Ground-state bootstrap of two coupled Kerr oscillators with one- and two-photon driving

Bosonic modes a and b have, with no cut-off on the number of quanta,
  H = a†²a² + a†a − (a†² + a²) + 2b†²b² − 4b†b + 0.25(b† + b) − 0.5(a†b + b†a).
Bound its lowest eigenvalue E₀ on both sides.

Bounds, including derived ones, are rounded outwards (lower ones down, upper ones up). Widths, growth factors and percentages come from the printed numbers.

Means are taken in a ground state, averaged over complex conjugation, so they are real. The equations of motion are
  [a, H] = 2a†a² − 2a† + a − 0.5b
  [b, H] = 4b†b² − 0.5a − 4b + 0.25
Stationarity, ⟨[O, H]⟩ = 0, gives
  O = a: 2⟨a†a²⟩ − ⟨a⟩ − 0.5⟨b⟩ = 0
  O = b: 4⟨b†b²⟩ − 0.5⟨a⟩ − 4⟨b⟩ + 0.25 = 0
  O = a²: 4⟨a†a³⟩ + 4⟨a²⟩ − 4⟨a†a⟩ − ⟨ab⟩ − 2 = 0
  O = a†b: −2⟨a†b†a²⟩ + 4⟨b†²ab⟩ − 0.5⟨a†a⟩ + 2⟨ab⟩ − 5⟨b†a⟩ + 0.5⟨b†b⟩ + 0.25⟨a⟩ = 0
  O = ab: 2⟨a†a²b⟩ + 4⟨b†ab²⟩ − 0.5⟨a²⟩ − 3⟨ab⟩ − 2⟨b†a⟩ − 0.5⟨b²⟩ + 0.25⟨a⟩ = 0
No operator lowers the ground energy, so ⟨O†[H, O]⟩ ≥ 0:
  O = a: −2⟨a†²a²⟩ + 2⟨a²⟩ − ⟨a†a⟩ + 0.5⟨b†a⟩ ≥ 0
  O = a†: 2⟨a†²a²⟩ − 2⟨a²⟩ + 5⟨a†a⟩ − 0.5⟨b†a⟩ + 1 ≥ 0
  O = b: −4⟨b†²b²⟩ + 0.5⟨b†a⟩ + 4⟨b†b⟩ − 0.25⟨b⟩ ≥ 0
  O = b†: 4⟨b†²b²⟩ − 0.5⟨b†a⟩ + 4⟨b†b⟩ + 0.25⟨b⟩ − 4 ≥ 0
  O = a†a: 4⟨a²⟩ + 0.5⟨b†a⟩ ≥ 0
  O = a†b: 2⟨a†²b†a²b⟩ − 4⟨a†b†²ab²⟩ + 0.5⟨a†b†a²⟩ − 2⟨b†a²b⟩ + 9⟨a†b†ab⟩ − 0.5⟨b†²ab⟩ − 4⟨b†²b²⟩ − 0.25⟨a†ab⟩ + 0.5⟨b†a⟩ + 5⟨b†b⟩ − 0.25⟨b⟩ ≥ 0

For a short certificate, H equals −5.9 + v†Gv, where the positive pivots of G's Gaussian elimination show that it is a sum of squares:
  v = (a², b†b, b, a, b†, a†, 1), G = [1, 0, 0, 0, 0, 0, −0.8663; 0, 2, −0.2489, 0.0045, 0.2489, −0.0045, −3.173; 0, −0.2489, 0.30494, −0.5076, 0, 0.06623, 0.3958; 0, 0.0045, −0.5076, 0.97428, −0.06623, −0.1337, −0.0073; 0, 0.2489, 0, −0.06623, 0.04106, 0.0076, −0.3947; 0, −0.0045, 0.06623, −0.1337, 0.0076, 0.02572, 0.0073; −0.8663, −3.173, 0.3958, −0.0073, −0.3947, 0.0073, 5.83322], pivots ≈ 1.0, 2.0, 0.27, 0.036, 0.0041, 0.0044, 0.049
So E₀ ≥ −5.9. With squares only, the optimum has ⟨(b†b − 1)(b†b − 2)⟩ = −0.068, which no whole number of quanta allows. Imposing the sign of such products, near the mean numbers that diagonalization gives for the Kerr modes and their total, closes 14% of its distance from the best upper bound found below.

By themselves, squares O†O with O above degree 2 add nothing, since their leading terms can't cancel. They count in the rows that impose both ⟨O†O⟩ ≥ 0 and ⟨O†[H, O]⟩ ≥ 0, which do not use the products. The table has the least and greatest ⟨H⟩ that the constraints allow, for all O up to a degree, from exactly checked semidefinite duals. The width between them is relative to 1.79, the best upper bound's gain over the best coherent state, whose energy is about −3.611.

constraints | free moments | lower | upper | width | seconds
squares only | 37 | −5.535 | none | — | 0.05
squares and such products | 37 | −5.517 | none | — | 0.08
both, degree 2 | 51 | −5.531 | −1.53 | 2.2 | 0.1
both, degree 3 | 120 | −5.437 | −4.67 | 0.43 | 2
both, degree 4 | 228 | −5.40274253 | −5.402722 | 1.1×10⁻⁵ | 33

A trial state with 30 oscillator states a mode gives E₀ ≤ −5.40274252. With constraints left out at degree 3, each bound's distance from the opposite end of the best interval, [−5.40274253, −5.40274252], grows by the factor in brackets:

restriction | lower | upper
O above degree 2 only annihilates | −5.515 (×3.3) | −1.75 (×5.0)
O above degree 2 has at most one creation operator | −5.492 (×2.6) | −2.28 (×4.3)
no O above degree 2 mixes modes | −5.481 (×2.3) | −4.47 (×1.3)
⟨O†[H, O]⟩ ≥ 0 only to degree 2, stationarity kept | −5.486 (×2.4) | −2.52 (×3.9)
⟨O†O⟩ only to degree 2 | −5.498 (×2.8) | −4.56 (×1.2)

With ⟨H⟩ at most the trial state's energy, the constraints bound other means, beside uncertified values.

mean of | certified at degree 3 | an optimum with squares only
a†a | [0.57, 0.69] | 0.60
b†b | [1.51, 1.64] | 1.57
a†²a² | [0.540, 0.604] | 0.58
a† + a | [−1.60, −1.05] | −1.27
a†² + a² | [1.443, 1.536] | 1.52
a†b + b†a | [1.31, 1.66] | 1.40
a†b† + ab | [1.14, 1.44] | 1.24
a†b†ab | [0.83, 1.03] | 0.90

The best coherent state, rounded to a = −0.9 and b = −1.1, gives E₀ ≤ −3.605. On the Fock states |0, 1⟩, |0, 2⟩, |1, 1⟩, |1, 2⟩, |2, 2⟩,
  H = [−4, 0.25√2, 0, 0, 0; 0.25√2, −4, −0.5√2, 0, −√2; 0, −0.5√2, −3, 0.25√2, 0; 0, 0, 0.25√2, −3, 0; 0, −√2, 0, 0, 0],
and the vector (−0.42, 1, 0.4, −0.08, 0.29) gives E₀ ≤ −4.84. The ratio ⟨a†²a²⟩/⟨a†a⟩² is in [1.13, 1.86], so the quanta are bunched. The variance of i(a† − a) is in [0.60, 0.94], below the vacuum's 1.